The spin of seven strongly repelling electrons on a hexagonal bipyramid

The eight sites have one orbital each, and the 18 bonds are 1–2–…–7, 1–6, 1–7, 1–8, 2–7, 2–8, 3–7, 3–8, 4–7, 4–8, 5–7, 5–8 and 6–8. The Hamiltonian is H = −t Σ hᵢⱼ + U Σ nᵢ↑nᵢ↓, where hᵢⱼ = Σσ (c†ᵢσ cⱼσ + h.c.) hops along a bond. Here t = 1, so energies are in units of t.

This finite Hubbard model holds seven electrons, and E(S) is its lowest energy with total spin S. Which spin does the ground state have at large U, and from which U on can that be proved?

Each U that suffices for the proof is rounded up, as are bounds marked ≤. Ratios come from the printed numbers.

The one-electron levels are −4.60555, −1 (twice), 0, 1 (twice), 2 and 2.60555. The fully polarized state fills the lowest seven, for an energy of −2.6056 at any U. There is one hole, and the product of the matrix elements −t is negative around the loop through sites 1, 2 and 7, so Nagaoka's sign condition fails. Let T be the hopping, P project on states with no doubly occupied site, and Q = 1 − P. At U = ∞ only PTP is left.

S | multiplets in P | in Q | lowest of T | lowest of PTP
1/2 | 112 | 2240 | −13.2111 | −3.5602
3/2 | 112 | 1232 | −11.2111 | −3.4867
5/2 | 48 | 168 | −9.2111 | −3.2730
7/2 | 8 | 0 | −2.6056 | −2.6056

The doublet wins at U = ∞, and since that state feels no repulsion, its energy E* ≈ −3.5602 is an upper bound at every U. For another spin, let γ be the height of PTP above E*, and κ the depth of T below E*, so that Q(H − E*)Q ≥ U − κ. With B = QTP, the Schur complement shows that this spin lies above E* once U > κ + ‖B(PTP − E*)⁻¹B†‖, and more crudely once U > κ + ‖B‖²/γ. For S = 3/2 the crude value is about 7.6509 + 29.57/0.0735. Keeping all of QHQ gives the exact U at which the spin passes E*. Each value is rounded up and verified (1.6 s in all), and covers every larger U. S = 7/2 has no states in Q, and stays above E*.

S | κ | γ | ‖B‖² | U that suffices: crude | with the resolvent | with all of QHQ
3/2 | 7.6509 | 0.0735 | 29.57 | 410 | 390 | 382
5/2 | 5.6509 | 0.2872 | 21.00 | 78.8 | 69.6 | 63.4

So the ground state is a doublet for every U ≥ 382. The crude test asks for 1.07 times that, and the resolvent for 1.02 times. The doublet's own energy is lower at finite U, and an upper bound found at one U holds for all smaller U. Using it in place of E* extends the proof a step at a time.

from U | E(1/2) ≤ | first other spin to reach it | proved down to U
382 | −3.6467 | 3/2 | 175
175 | −3.7487 | 3/2 | 107
107 | −3.8674 | 3/2 | 73.1
73.1 | −4.0080 | 3/2 | 53.2
53.2 | −4.1720 | 3/2 | 40.3
40.3 | −4.3622 | 3/2 | 31.3
31.3 | −4.5834 | 3/2 | 24.8
24.8 | −4.8370 | 3/2 | 19.9

Together these prove S = 1/2 for all U ≥ 19.9, where we stop. Uncertified values of E(S) − E*, for the spins that depend on U, are:

U | S = 1/2 | S = 3/2 | S = 5/2
10 | −2.874 | −2.416 | −1.474
20 | −1.561 | −1.269 | −0.616
50 | −0.650 | −0.480 | −0.076
100 | −0.329 | −0.205 | 0.105
200 | −0.165 | −0.066 | 0.196
500 | −0.066 | 0.017 | 0.251
1000 | −0.033 | 0.045 | 0.269

Other electron numbers N < 8 go the same way.

N | E* | other S | κ | γ | ‖B‖² | U with the resolvent | with all of QHQ
2 | −7.8920 (S = 0) | 1 | −2.2865 | 2.2865 | 0.00 | 0 | 0
3 | −8.1056 (S = 1/2) | 3/2 | −1.5001 | 1.5001 | 0.00 | 0 | 0
4 | −8.1560 (S = 1) | 0 | 3.0551 | 0.4991 | 27.69 | 43.8 | 36
4 | the same | 2 | −1.5505 | 1.5505 | 0.00 | 0 | 0
5 | −6.8537 (S = 1/2) | 3/2 | 4.3574 | 0.0696 | 23.15 | 289 | 283
5 | the same | 5/2 | −1.2482 | 1.2482 | 0.00 | 0 | 0
6 | −5.3688 (S = 1) | 0 | 7.8423 | 0.0093 | 33.09 | 3350 | 3340
6 | the same | 2 | 4.8423 | 0.2773 | 22.61 | 73.5 | 67.5
6 | the same | 3 | −0.7633 | 0.7633 | 0.00 | 0 | 0